The one-dimensional exponential model of [He–Li–H]³⁺

Three electrons on a continuous line repel by w(r) = exp(−r/3), in atomic units. Fixed nuclei of charges 2, 3 and 1 at x = −1.75, −0.25 and 1.75 attract each with v(x) = −2 exp(−|x + 1.75|/3) − 3 exp(−|x + 0.25|/3) − exp(−|x − 1.75|/3). E is the lowest doublet. Nuclear repulsion is not included.

Bounds, including those on v and orbital energies, are rounded outwards (lower ones down, upper ones up). Gaps come from the printed numbers.

Cutting the line at ±8 with Neumann conditions can only lower E, and v ≥ −0.515 outside. With one, two or three electrons out there, their repulsion dropped and the rest bounded as below, the energy is at least −7.390 − 0.515 = −7.905, −4.070 − 2 × 0.515 = −5.100 or −3 × 0.515 = −1.545. So a lower bound for |x| < 8 holds on the whole line, up to −7.905.

At the nuclei, v(−1.75) = −2 − 3 exp(−0.5) − exp(−7/6) = −4.131, v(−0.25) = −2 exp(−0.5) − 3 − exp(−2/3) = −4.726 and v(1.75) = −2 exp(−7/6) − 3 exp(−2/3) − 1 = −3.163. Inside the cuts, orbitals 1 to 4 have energies of at least −4.070, −3.252, −2.607, −2.021. Dropping w gives E ≥ −2 × 4.070 − 3.252 = −11.392.

A preliminary trial state gives E ≤ −9.47. Bazley's inequality w ≥ P[P(w + c)⁻¹P]⁻¹P − c holds for any projection P and shift c > 0. If P keeps the orbital products with energy under the cutoff −9.47 + 3c, all others stay at or above −9.47, and a finite matrix gives the bound. Projected singly, the pairs in the orbitals (1,1,2), even or odd under exchange, would trade means for harmonic means:
pair | number | ⟨w⟩ | 1/⟨1/(w + 0.15)⟩ − 0.15
(1,1) even | 1 | 0.764 | 0.735
(1,2) odd | 1.5 | 0.652 − 0.089 ≈ 0.563 | 0.534
(1,2) even | 0.5 | 0.652 + 0.089 ≈ 0.741 | 0.706
First order is about −11.392 + 0.764 + 1.5 × 0.563 + 0.5 × 0.741 ≈ −9.413. The cutoff −9.02 keeps twelve doublets and gives −9.487. The best trial state's main configurations in the first eight orbitals have these uncertified weights.
orbitals | energy | in that matrix's lowest state | in the best trial state
(1,1,2) | −2 × 4.070 − 3.252 = −11.392 | 0.9479 | 0.9439
(1,2,3) | −4.070 − 3.252 − 2.607 = −9.929 | 0.0252 | 0.0274
(1,1,4) | −2 × 4.070 − 2.021 = −10.161 | 0.0226 | 0.0237
(1,1,3) | −2 × 4.070 − 2.607 = −10.747 | 0.0040 | 0.0042
all others | – | 0.0003 | 0.0008

Rayleigh–Ritz with walls at ±8 gives upper bounds, and gaps are relative to w's effect, 1.92.
c | cutoff | Neumann states | lower | upper | gap | time
0.15 | −9.02 | 12 | −9.487 | −9.474 | 0.68% | 60 ms
0.5 | −7.97 | 31 | −9.4794 | −9.4757 | 0.19% | 60 ms
1 | −6.47 | 94 | −9.4776 | −9.4761 | 0.078% | 90 ms
2 | −3.47 | 414 | −9.47678 | −9.47640 | 0.020% | 0.24 s
3 | −0.47 | 1042 | −9.47662 | −9.47645 | 0.0089% | 1.0 s
So −9.47662 ≤ E ≤ −9.47645. Removing electrons in turn (the least spin is lowest, by Lieb–Mattis) leaves [He–Li–H]⁴⁺ in [−7.38935, −7.38934], costing 2.08710 to 2.08728, then [He–Li–H]⁵⁺ in [−4.06964, −4.06963], costing 3.31970 to 3.31972.

Moving the three nuclei gives:
spacings | nuclear repulsion | that plus E
0.5, 1 | 6w(0.5) + 3w(1) + 2w(1.5) = 8.4415 | [−2.14859, −2.14808]
1, 1.5 | 6w(1) + 3w(1.5) + 2w(2.5) = 6.9880 | [−3.08255, −3.08211]
1.5, 2 | 6w(1.5) + 3w(2) + 2w(3.5) = 5.802242 | [−3.67438, −3.67420]
2, 2.5 | 6w(2) + 3w(2.5) + 2w(4.5) = 4.8306 | [−4.05920, −4.05887]
3, 3.5 | 6w(3) + 3w(3.5) + 2w(6.5) = 3.3706 | [−4.50816, −4.50768]
The total falls at each step outwards.